The order of the levels of the attractive Hellmann potential

In the continuum in three dimensions, H = −½∇² + V(r) in atomic units, with V(r) = −(1 + 0.5e^(−2r))/r. A level's label starts with its number of radial nodes plus ℓ + 1. In what order do the lowest levels come, and how short a proof does each step have?

Bounds are rounded outwards (lower ones down, upper ones up), and each staircase's heights away from the curve that it bounds, sometimes with an extra margin. Gaps between levels come from the printed numbers.

At a fixed energy ε, w = √r times the radial function obeys w″ = Qw in the variable ln r, with Q = (ℓ + ½)² + 2r²(V − ε). By Sturm's theorem its zeros count the sector's levels below ε, and raising Q can only remove zeros. So a staircase above Q can prove that one level is below ε, and a staircase below Q that the next is above. The table lists consecutive levels from a validated integration, with the running number of states, not counting spin. It then gives the gap to the next level, between the middles of their intervals and relative to the lower one's binding energy, a separating ε, and the fewest steps found for the two staircases, with at most 60 each and round radii.

level | E between | states | gap | ε | steps
1s | −0.6644 and −0.6643 | 1 | 79% | −0.3 | 5 + 4
2s | −0.1407 and −0.1406 | 2 | 10% | −0.131 | 47 + 35
2p | −0.1267 and −0.1266 | 5 | 53% | −0.09 | 6 + 8
3s | −0.05996 and −0.05995 | 6 | 6.4% | – | none found
3p | −0.056095 and −0.056094 | 9 | 0.94% | – | none found
3d | −0.055570 and −0.055569 | 14 | 40% | −0.049 | 9 + 8
4s | −0.03307 and −0.03306 | 15 | 4.8% | – | none found
4p | −0.031484 and −0.031483 | 18 | 0.72% | – | none found
4d | −0.031258 and −0.031257 | 23 | – | – | –

Three of these pairs of staircases are written out below. On a step of height ±k², let a be k times its length in ln r. Then y = w′/w becomes k(y + k tanh a)/(k + y tanh a) for +k², and k(y − k tan a)/(k + y tan a) for −k². A finite first step starts w at y = k, and the last step adds a zero if it's entered with y < −k. A wall is an infinitely high step, which starts w at zero or ends the count. Each row gives the radius where a step ends, its height (proved in interval arithmetic), a, the new y and the zeros so far. The proof itself uses unrounded a and y.

For 1s < −0.3, Q = 0.25 − 2r + 0.6r² − r e^(−2r), and a staircase above Q must give at least one zero:
r | height | a | y | zeros
0.255 | 0.26 | – | 0.5099 | 0
0.63 | −0.37 | 0.5502 | 0.09037 | 0
2.55 | −0.95 | 1.363 | −3.145 | 0
5.2 | 6.08 | 1.757 | 4.074 | 1
∞ | wall | – | – | 1

For 2s > −0.3, Q = 0.25 − 2r + 0.6r² − r e^(−2r), and a staircase below Q must give at most one zero:
r | height | a | y | zeros
0.074 | 0.04 | – | 0.2000 | 0
0.31 | −0.48 | 0.9925 | −0.5972 | 0
4.1 | −1.48 | 3.141 | −0.5969 | 1
∞ | 2.13 | – | k ≈ 1.459 | 1

For 2p < −0.09, Q = 2.25 − 2r + 0.18r² − r e^(−2r), and a staircase above Q must give at least one zero:
r | height | a | y | zeros
1.25 | 2.26 | – | 1.503 | 0
2.2 | −0.07 | 0.1496 | 0.7884 | 0
3.2 | −1.3 | 0.4272 | 0.2048 | 0
7.9 | −2.31 | 1.374 | −4.419 | 0
14.5 | 11.1 | 2.023 | 4.280 | 1
∞ | wall | – | – | 1

For 3s > −0.09, Q = 0.25 − 2r + 0.18r² − r e^(−2r), and a staircase below Q must give at most two zeros:
r | height | a | y | zeros
0.055 | 0.09 | – | 0.3000 | 0
0.155 | −0.17 | 0.4272 | 0.08436 | 0
0.31 | −0.52 | 0.4998 | −0.2908 | 0
0.66 | −1.17 | 0.8174 | −2.024 | 0
2.45 | −3.59 | 2.485 | −0.3096 | 1
10 | −5.31 | 3.241 | −0.5469 | 2
13 | −1.76 | 0.3481 | −1.209 | 2
∞ | 4.66 | – | k ≈ 2.159 | 2

For 3d < −0.049, Q = 6.25 − 2r + 0.098r² − r e^(−2r), and a staircase above Q must give at least one zero:
r | height | a | y | zeros
2.8 | 6.26 | – | 2.502 | 0
4.4 | 1.41 | 0.5367 | 1.517 | 0
5.8 | −0.65 | 0.2227 | 0.9356 | 0
7.4 | −2.05 | 0.3488 | 0.3352 | 0
13 | −3.18 | 1.005 | −1.907 | 0
15.5 | −1.2 | 0.1927 | −3.212 | 0
19.5 | 4.52 | 0.4881 | −7.119 | 0
30 | 34.46 | 2.529 | 6.702 | 1
∞ | wall | – | – | 1

For 4s > −0.049, Q = 0.25 − 2r + 0.098r² − r e^(−2r), and a staircase below Q must give at most three zeros:
r | height | a | y | zeros
0.069 | 0.05 | – | 0.2236 | 0
0.22 | −0.33 | 0.6661 | −0.1745 | 0
0.52 | −0.95 | 0.8384 | −1.571 | 0
1.95 | −3.32 | 2.408 | 0.03942 | 1
3.1 | −5.02 | 1.039 | −3.657 | 1
17.5 | −9.96 | 5.462 | −0.1196 | 3
22.5 | −4.74 | 0.5472 | −1.496 | 3
∞ | 4.86 | – | k ≈ 2.205 | 3